Quantum free energy of two oscillators with a biquadratic coupling at T = 1

With ħ and Boltzmann's constant 1, H = (p_x² + p_y²)/2 + V on the whole plane, and V = x² + y² + x²y². Bound F = −T ln Z, where Z = tr e^(−H/T).

Bounds are rounded outwards (lower ones down, upper ones up), and the gaps between them come from the printed numbers.

Take a Gaussian state centred at 0 with covariances [2/5, 0; 0, 2/5] in position and [5/4, 0; 0, 5/4] in momentum. By Wick, ⟨x²y²⟩ = 4/25, ⟨x²⟩ = 2/5 and ⟨y²⟩ = 2/5, so ⟨H⟩ = 5/4 + 4/25 + 2/5 + 2/5 = 221/100. The covariances' product has eigenvalues (n + ½)² = 1/2, 1/2, and those Bose occupations give the entropy S = Σ[(n + 1)ln(n + 1) − n ln n] ≈ 1.1066. Any state has ⟨H⟩ − TS ≥ F (Gibbs–Bogoliubov), so F ≤ 1.1034.

Oscillator states |n,m⟩ of frequencies 5/3 and 5/3 have ⟨H⟩ = (9/25)nm + (121/75)n + (121/75)m + 457/300, whose lowest values are 1.523, 3.137, 3.137, 4.750, 4.750, 5.110. By Peierls's inequality their Boltzmann factors sum to at most Z, so all those with n, m ≤ 17 together give F ≤ 1.0951.

From below, V = x² + y² + P with P = (xy)² ≥ 0. Dropping P lowers every level, and leaves a harmonic well with floor 0 and ω² = 2, 2. The floor plus Σ T ln(2 sinh(ω/2T)), about 0.42856 + 0.42856, gives F ≥ 0.8571.

Golden–Thompson, tr e^(A+B) ≤ tr e^A e^B, puts F above its classical value: Z ≤ (T/2π) ∫e^(−V/T). The first factor is 0.159155, and interval arithmetic puts the integral at most 2.70161, so F ≥ 0.8440.

Jensen's inequality for paths about their centroid (Feynman–Hibbs) smears V with variance 1/(12T) = 1/12 into x²y² + (13/12)x² + (13/12)y² + 25/144. The same formula then bounds Z from below, with an integral of at least 2.1298, so F ≤ 1.0819.

Now keep P, and let Π project on the harmonic well's states of few quanta. The levels of ΠHΠ bound F from above. Replacing P by the smaller PΠ(ΠPΠ)⁻¹ΠP (Bazley–Fox) bounds it from below, and changes only finitely many harmonic levels, so the rest sum exactly. Gaps are relative to the estimated mean energy above V's minimum, Δ ≈ 2.30.
quanta | states | F ≥ | F ≤ | gap/Δ | time
1 | 3 | 1.006 | 1.219 | 9.3% | <0.01 s
2 | 6 | 1.043 | 1.140 | 4.2% | <0.01 s
4 | 15 | 1.068 | 1.087 | 0.83% | <0.01 s
6 | 28 | 1.0733 | 1.0771 | 0.17% | <0.01 s
8 | 45 | 1.07424 | 1.07500 | 0.033% | <0.01 s
12 | 91 | 1.074442 | 1.074480 | 0.0017% | 0.03 s
16 | 153 | 1.0744514 | 1.0744537 | 0.00010% | 0.07 s
22 | 276 | 1.0744518 | 1.0744521 | 1.3×10⁻⁵% | 0.2 s
With 15 states the first levels lie in [1.5176, 1.5184], [3.10, 3.13], [3.10, 3.13], [4.53, 4.57], [4.80, 4.83], [5.01, 5.06].

These are the bounds on F over a range of temperatures, with each simple method's parameters chosen anew.
T | harmonic: F ≥ | classical: F ≥ | 276 states | Gaussian: F ≤ | Peierls: F ≤ | Hibbs: F ≤
2 | −1.304 | −0.915 | [−0.772, −0.771] | −0.664 | −0.684 | −0.769
1 | 0.857 | 0.844 | [1.074, 1.075] | 1.104 | 1.096 | 1.082
1/2 | 1.353 | 1.085 | [1.475, 1.476] | 1.484 | 1.484 | 1.514
1/4 | 1.412 | 0.879 | [1.516, 1.517] | 1.524 | 1.523 | 1.724